Ground-state bootstrap of two coupled Kerr oscillators with one-photon driving

Bosonic modes a and b have, with no cut-off on the number of quanta,
  H = a†²a² − 2a†a − 2(a† + a) + b†²b² + 2b†b + 0.25(b† + b) − 0.25(a†b + b†a).
Bound its lowest eigenvalue E₀ on both sides.

Bounds, including derived ones, are rounded outwards (lower ones down, upper ones up). Widths come from the printed numbers.

Means are taken in a ground state, averaged over complex conjugation, so they are real. The equations of motion are
  [a, H] = 2a†a² − 2a − 0.25b − 2
  [b, H] = 2b†b² − 0.25a + 2b + 0.25
Stationarity, ⟨[O, H]⟩ = 0, gives
  O = a: 2⟨a†a²⟩ − 2⟨a⟩ − 0.25⟨b⟩ − 2 = 0
  O = b: 2⟨b†b²⟩ − 0.25⟨a⟩ + 2⟨b⟩ + 0.25 = 0
  O = a²: 4⟨a†a³⟩ − 2⟨a²⟩ − 0.5⟨ab⟩ − 4⟨a⟩ = 0
  O = a†b: −2⟨a†b†a²⟩ + 2⟨b†²ab⟩ − 0.25⟨a†a⟩ + 4⟨b†a⟩ + 0.25⟨b†b⟩ + 0.25⟨a⟩ + 2⟨b⟩ = 0
  O = ab: 2⟨a†a²b⟩ + 2⟨b†ab²⟩ − 0.25⟨a²⟩ − 0.25⟨b²⟩ + 0.25⟨a⟩ − 2⟨b⟩ = 0
No operator lowers the ground energy, so ⟨O†[H, O]⟩ ≥ 0:
  O = a: −2⟨a†²a²⟩ + 2⟨a†a⟩ + 0.25⟨b†a⟩ + 2⟨a⟩ ≥ 0
  O = a†: 2⟨a†²a²⟩ + 2⟨a†a⟩ − 0.25⟨b†a⟩ − 2⟨a⟩ − 2 ≥ 0
  O = b: −2⟨b†²b²⟩ + 0.25⟨b†a⟩ − 2⟨b†b⟩ − 0.25⟨b⟩ ≥ 0
  O = b†: 2⟨b†²b²⟩ − 0.25⟨b†a⟩ + 6⟨b†b⟩ + 0.25⟨b⟩ + 2 ≥ 0
  O = a†a: 0.25⟨b†a⟩ + 2⟨a⟩ ≥ 0
  O = a†b: 2⟨a†²b†a²b⟩ − 2⟨a†b†²ab²⟩ + 0.25⟨a†b†a²⟩ − 0.25⟨b†²ab⟩ − 2⟨b†²b²⟩ − 0.25⟨a†ab⟩ − 2⟨b†ab⟩ + 0.25⟨b†a⟩ − 4⟨b†b⟩ − 0.25⟨b⟩ ≥ 0

For a short certificate, H equals −6.66 + v†Gv, where the positive pivots of G's Gaussian elimination show that it is a sum of squares:
  v = (b², a†a, b, a, b†, a†, 1), G = [1, 0, 0, 0, 0, 0, 0.0012; 0, 1, −0.042, 0.4921, 0.042, −0.4921, −2.067; 0, −0.042, 1.99459, −0.2346, −0.0012, −0.0322, 0.36; 0, 0.4921, −0.2346, 0.7792, 0.0322, 0, −2.052; 0, 0.042, −0.0012, 0.0322, 0.00541, −0.0154, −0.11; 0, −0.4921, −0.0322, 0, −0.0154, 0.3548, 0.5441; 0.0012, −2.067, 0.36, −2.052, −0.11, 0.5441, 6.29979], pivots ≈ 1.0, 1.0, 2.0, 0.51, 0.0034, 0.0024, 0.019
So E₀ ≥ −6.66.

By themselves, squares O†O with O above degree 2 add nothing, since their leading terms can't cancel. They count in the rows that impose both ⟨O†O⟩ ≥ 0 and ⟨O†[H, O]⟩ ≥ 0. The table has the least and greatest ⟨H⟩ that the constraints allow, for all O up to a degree, from exactly checked semidefinite duals. The width between them is relative to 0.810, the best upper bound's gain over the best coherent state, whose energy is about −5.732.

constraints | free moments | lower | upper | width | seconds
squares only | 37 | −6.5462 | none | — | 0.05
both, degree 2 | 51 | −6.5461 | −5.982 | 0.70 | 0.2
both, degree 3 | 120 | −6.542444704 | −6.542444634 | 8.6×10⁻⁸ | 3

A trial state with 30 oscillator states a mode gives E₀ ≤ −6.542444691.

With ⟨H⟩ at most the trial state's energy, the constraints bound other means, beside uncertified values.

mean of | certified at degree 3 | an optimum with squares only
a†a | [2.05973, 2.05974] | 2.06
b†b | [0.002377, 0.002378] | 0.0024
a†²a² | [2.95556, 2.95557] | 2.95
a† + a | [2.68503, 2.68504] | 2.68
a†² + a² | [2.72552, 2.72553] | 2.71
a†b + b†a | [0.13851, 0.13852] | 0.14
a†b† + ab | [0.07261, 0.07262] | 0.072
a†b†ab | [0.002967, 0.002970] | 0.0029

The best coherent state, rounded to a = 1.3 and b = 0, gives E₀ ≤ −5.723. On the Fock states |0, 0⟩, |1, 0⟩, |2, 0⟩, |3, 0⟩, |4, 0⟩,
  H = [0, −2, 0, 0, 0; −2, −2, −2√2, 0, 0; 0, −2√2, −2, −2√3, 0; 0, 0, −2√3, 0, −4; 0, 0, 0, −4, 4],
and the vector (0.23, 0.73, 1, 0.7, 0.27) gives E₀ ≤ −6.486. The ratio ⟨a†²a²⟩/⟨a†a⟩² is in [0.6966, 0.6967], so the number distribution is narrower than Poisson's. The variance of a + a† is in [0.6355, 0.6357], below the vacuum's 1. The covariance of a†a and b†b is negative, in [−0.001932, −0.001925].